Sturmian bounds for H₆⁵⁺ as a piece of the body-centred cubic lattice

Nuclei 1–6, each of charge 1, are fixed at (0,0,2), (1,1,1), (2,0,0), (2,2,0), (3,1,1) and (4,2,2), in units of 2.5/√3. An electron in ℝ³, at distances r₁, …, r₆ from them, has H = −½Δ − 1/r₁ − … − 1/r₆ in atomic units. We enclose its ground energy E.

Bounds are rounded outwards (lower ones down, upper ones up), and the ratios Mv/v up for E's lower bound and down for its upper one. Gaps and percentages of −E come from the printed bounds.

The point group C₂ makes the sites within {1,6}, {2,5} and {3,4} equivalent. The table gives the distances Rᵢⱼ, the potential of the other charges Zⱼ, and ⟨H⟩ (rounded up) in each nucleus's own 1s orbital. Distances, overlaps and matrices are shown rounded, but used unrounded.
site | to 1 | to 2 | to 3 | to 4 | to 5 | to 6 | Σ Zⱼ/Rᵢⱼ | 1s energy
1 | 0 | 2.5 | 4.08 | 5 | 4.79 | 6.45 | 1.21 | −1.69
2 | 2.5 | 0 | 2.5 | 2.5 | 2.89 | 4.79 | 1.76 | −2.22
3 | 4.08 | 2.5 | 0 | 2.89 | 2.5 | 5 | 1.59 | −2.06
Site 2 gives E ≤ −2.22, and merging all 6 units of charge gives E ≥ −18.

In the inner product of −½Δ + k²/2, k/rᵢ = Σₙ Pᵢₙ/n, where Pᵢₙ projects on the n² Sturmians of shell n about site i (hydrogen orbitals, all with exponent k). So H ≥ −k²/2 exactly when K = Σ ZᵢPᵢₙ/n is at most k (Birman–Schwinger). Past shell N, replacing 1/n by 1/(N+1) raises K and gives a lower bound on E, while replacing it by 0 gives an upper bound. As Σₙ Pᵢₙ = 1, either leaves a finite matrix.

For N = 1, K ≤ 3 + ½Σ ZᵢPᵢ₁, and that sum's nonzero eigenvalues are those of Mᵢⱼ = S(Rᵢⱼ)Zⱼ, with the overlap S(R) = (1+kR)e^(−kR). For a positive v, the top one lies between the least and greatest (Mv)ᵢ/vᵢ (Collatz–Wielandt). At k = 3.55, S(2.5) = 0.0014 and the rest are under 0.0005. With v = 1 the greatest ratio is 1.005. So K ≤ 3 + 1.005/2 ≤ 3.55, and E ≥ −6.30125.
For the upper bound, K ≥ Σ ZᵢPᵢ₁. At k = 1.38, S(2.5) = 0.141, S(2.89) = 0.093, S(4.08) = 0.024, S(4.79) = 0.010, S(5) = 0.0080 and S(6.45) = 0.0013. Here are M, with its columns summed over equivalent sites, and a v:
M | 1,6 | 2,5 | 3,4 | v | Mv/v
1 | 1.001 | 0.152 | 0.032 | 1 | 1.551
2 | 0.152 | 1.093 | 0.283 | 3 | 1.425
3 | 0.032 | 0.283 | 1.093 | 3 | 1.385
So K reaches 1.385 ≥ 1.38, and E ≤ −0.9522.

More shells, with k tuned, give these bounds in interval arithmetic. Only functions invariant under C₂ are needed, as the ground state is positive.
N | functions | tail 6/(N+1) | lower | upper | gap/(−E) | time
1 | 3 | 3 | −6.14 | −0.97 | 211% | 20 ms
2 | 15 | 2 | −3.61 | −1.43 | 89% | 20 ms
3 | 42 | 3/2 | −2.80 | −1.86 | 38% | 20 ms
4 | 90 | 6/5 | −2.58 | −2.14 | 18% | 30 ms
6 | 273 | 6/7 | −2.478 | −2.386 | 3.8% | 70 ms
8 | 612 | 2/3 | −2.463 | −2.437 | 1.1% | 0.3 s
12 | 1950 | 6/13 | −2.4563 | −2.4484 | 0.32% | 4.0 s
From N = 8 to 12 the gap falls like N^−2.9. The upper bound passes site 2's −2.22 by N = 6. An uncertified Ritz calculation in 294 Gaussians gives −2.4535.

A cut only misprices the weight beyond it. Here, uncertified, are the N = 12 trial state's weights ⟨Pᵢₙ⟩ in percent, the Gaussians' ⟨1/rᵢ⟩ = −∂E/∂Zᵢ, and the same derivative of the N = 2 lower bound.
site | n=1 | 2 | 3 | 4 | 5 | 6 | 7 | n>7 | ⟨1/rᵢ⟩ | at N=2
1 | 0.4 | 1.8 | 7.8 | 19.7 | 27.8 | 22.8 | 11.2 | 8.5 | 0.274 | 0.904
2 | 21.0 | 25.4 | 27.2 | 18.1 | 4.4 | 1.3 | 0.9 | 1.7 | 0.651 | 1.31
3 | 12.1 | 22.3 | 32.6 | 23.7 | 5.1 | 1.4 | 0.9 | 1.9 | 0.556 | 1.22
So ⟨−½Δ⟩ ≈ −2.453 + 2×0.274 + 2×0.651 + 2×0.556 ≈ 0.51. Cutting only some sites from 8 shells to 2 drops the lower bound from −2.463 to −2.903 for {1,6} (18% of −E), −2.614 for {3,4} (6.2%) and −2.576 for {2,5} (4.6%).

Multiplying every length by t, at N = 8, with the nuclear repulsion U ≥ 4.555/t:
t | E | gap/(−E) | E + U at least
0.25 | [−6.7018, −6.6945] | 0.11% | 11.5
0.5 | [−4.176, −4.164] | 0.29% | 4.93
0.75 | [−3.081, −3.062] | 0.62% | 2.99
1 | [−2.463, −2.437] | 1.1% | 2.09
1.25 | [−2.069, −2.030] | 1.9% | 1.57
1.5 | [−1.799, −1.738] | 3.5% | 1.23
2 | [−1.48, −1.34] | 10% | 0.797
E rises with t (Lieb–Simon), so each row's lower bound holds out to the next, starting from −18 at t = 0. That keeps E + U above hydrogen's −0.5 for all t ≤ 2.